A one-dimensional mixture of two Bose gases and two Fermi gases with contact repulsion

Spinless particles fill an infinite line, with ħ = 1, total density 1 and pair potentials λc δ(x − x′). We bound the ground-state energy per particle, E, at λ = 0.02, 0.2, 1 and 5.

Species | Density | Mass | c with A | c with B | c with C | c with D
A (boson) | 0.1 | 1 | 5 | 5 | 0 | 0
B (boson) | 0.2 | 1 | 5 | 6 | 1 | 2
C (fermion) | 0.5 | 1.25 | 0 | 1 | – | 4
D (fermion) | 0.2 | 2 | 0 | 2 | 4 | –

Bounds on E and e(γ) are rounded outwards (lower ones down, upper ones up). Gaps come from the printed numbers.

A Lieb–Liniger gas of density n, inverse mass μ and coupling g has the energy density μn³e(γ)/2, with γ = g/(μn). Here e rises from γ at weak coupling to π²/3, and is enclosed from its integral equation, at the unrounded γ. The lowest state of any symmetry is bosonic, so this is a lower bound for any set of species that share μ and g. Split H into such pieces, where the μ's of those that hold a species add to at most its 1/mass, and the g's of those that hold a pair to at most its λc. The pieces' energies add to a lower bound. Like fermions never meet, so their coupling counts as ∞.

λ | Piece | n | μ | g | γ | e(γ) ≥ | Energy
0.02 | BCD | 0.9 | 0.0068 | 0.02 | 3.27 | 1.4200 | 0.00352
0.02 | AB | 0.3 | 0.9932 | 0.1 | 0.336 | 0.26034 | 0.00349
0.02 | CD | 0.7 | 0.012 | 0.06 | 7.14 | 2.0583 | 0.00424
0.02 | C | 0.5 | 0.7812 | ∞ | ∞ | 3.2898 | 0.16062
0.02 | D | 0.2 | 0.4812 | ∞ | ∞ | 3.2898 | 0.00633
So E ≥ 0.1782. Unused coupling: BD 0.02.
0.2 | BCD | 0.9 | 0.068 | 0.2 | 3.27 | 1.4200 | 0.03520
0.2 | AB | 0.3 | 0.79 | 0.8 | 3.38 | 1.4460 | 0.01542
0.2 | BD | 0.4 | 0.142 | 0.2 | 3.52 | 1.4802 | 0.00673
0.2 | CD | 0.7 | 0.12 | 0.6 | 7.14 | 2.0583 | 0.04236
0.2 | A | 0.1 | 0.21 | 0.2 | 9.52 | 2.2759 | 0.00024
0.2 | C | 0.5 | 0.612 | ∞ | ∞ | 3.2898 | 0.12583
0.2 | D | 0.2 | 0.17 | ∞ | ∞ | 3.2898 | 0.00224
So E ≥ 0.228. Unused coupling: AB 0.2.
1 | BCD | 0.9 | 0.21 | 1 | 5.29 | 1.815 | 0.1389
1 | AB | 0.3 | 0.79 | 4.92 | 20.8 | 2.741 | 0.0292
1 | CD | 0.7 | 0.29 | 3 | 14.8 | 2.563 | 0.1275
1 | A | 0.1 | 0.21 | 0.08 | 3.81 | 1.544 | 0.0002
1 | C | 0.5 | 0.3 | ∞ | ∞ | 3.289 | 0.0617
So E ≥ 0.357. Unused coupling: AB 0.08, BB 0.08, BD 1.
5 | BCD | 0.9 | 0.5 | 5 | 11.1 | 2.383 | 0.4343
5 | AB | 0.3 | 0.5 | 22.6 | 151 | 3.204 | 0.0216
5 | A | 0.1 | 0.5 | 2.4 | 48.0 | 3.032 | 0.0008
5 | C | 0.5 | 0.3 | ∞ | ∞ | 3.289 | 0.0617
So E ≥ 0.518. Unused coupling: AB 2.4, BB 2.4, BD 5, CD 15.

From above, a group of species shares one Lieb–Liniger wavefunction, with μ averaged over its particles and g over its pairs. Groups that overlap are independent, and add the mean field λc n n′ for each two of their species. Separate domains divide the line; n is then the density inside one, and its energy is weighted by its share.

λ | Group | Domain (share) | n | μ | g | γ | e(γ) ≤ | Energy
0.02 | AB | 1 (1) | 0.3 | 1 | 49/450 | 0.363 | 0.2787 | 0.00376
0.02 | C | 1 (1) | 0.5 | 0.8 | ∞ | ∞ | 3.290 | 0.16450
0.02 | D | 1 (1) | 0.2 | 0.5 | ∞ | ∞ | 3.290 | 0.00658
Mean field adds 0.01160, so E ≤ 0.1865.
0.2 | AB | 1 (1) | 0.3 | 1 | 49/45 | 3.63 | 1.505 | 0.0203
0.2 | C | 1 (1) | 0.5 | 0.8 | ∞ | ∞ | 3.290 | 0.1645
0.2 | D | 1 (1) | 0.2 | 0.5 | ∞ | ∞ | 3.290 | 0.0066
Mean field adds 0.1160, so E ≤ 0.308.
1 | A | 1 (0.25) | 0.4 | 1 | 5 | 12.5 | 2.462 | 0.0197
1 | D | 1 (0.25) | 0.8 | 0.5 | ∞ | ∞ | 3.290 | 0.1053
1 | B | 2 (0.75) | 4/15 | 1 | 6 | 22.5 | 2.779 | 0.0198
1 | C | 2 (0.75) | 2/3 | 0.8 | ∞ | ∞ | 3.290 | 0.2924
Mean field adds 0.1333, so E ≤ 0.571.
5 | A | 1 (0.57) | 10/57 | 1 | 25 | 143 | 3.200 | 0.0049
5 | C | 1 (0.57) | 50/57 | 0.8 | ∞ | ∞ | 3.290 | 0.5063
5 | B | 2 (0.23) | 20/23 | 1 | 30 | 34.5 | 2.941 | 0.2224
5 | D | 3 (0.2) | 1 | 0.5 | ∞ | ∞ | 3.290 | 0.1645
So E ≤ 0.899.

Method | λ = 0.02 | λ = 0.2 | λ = 1 | λ = 5
E ≥, pieces of one species (0.09 s per λ) | 0.1730 | 0.179 | 0.184 | 0.185
E ≥, pieces of up to two species (0.07 s) | 0.1773 | 0.220 | 0.327 | 0.438
E ≥, pieces of up to three species (0.08 s) | 0.1782 | 0.228 | 0.357 | 0.518
E ≥, pieces of up to four species (0.09 s) | 0.1782 | 0.228 | 0.357 | 0.518
E ≤, all independent | 0.1867 | 0.316 | 0.865 | 3.586
E ≤, one group | 1.3160 | 1.316 | 1.316 | 1.316
E ≤, all apart | 0.5279 | 0.788 | 1.077 | 1.241
E ≤, best grouping | 0.1865 | 0.308 | 0.571 | 0.899
best gap/upper bound | 4.5% | 26% | 37% | 42%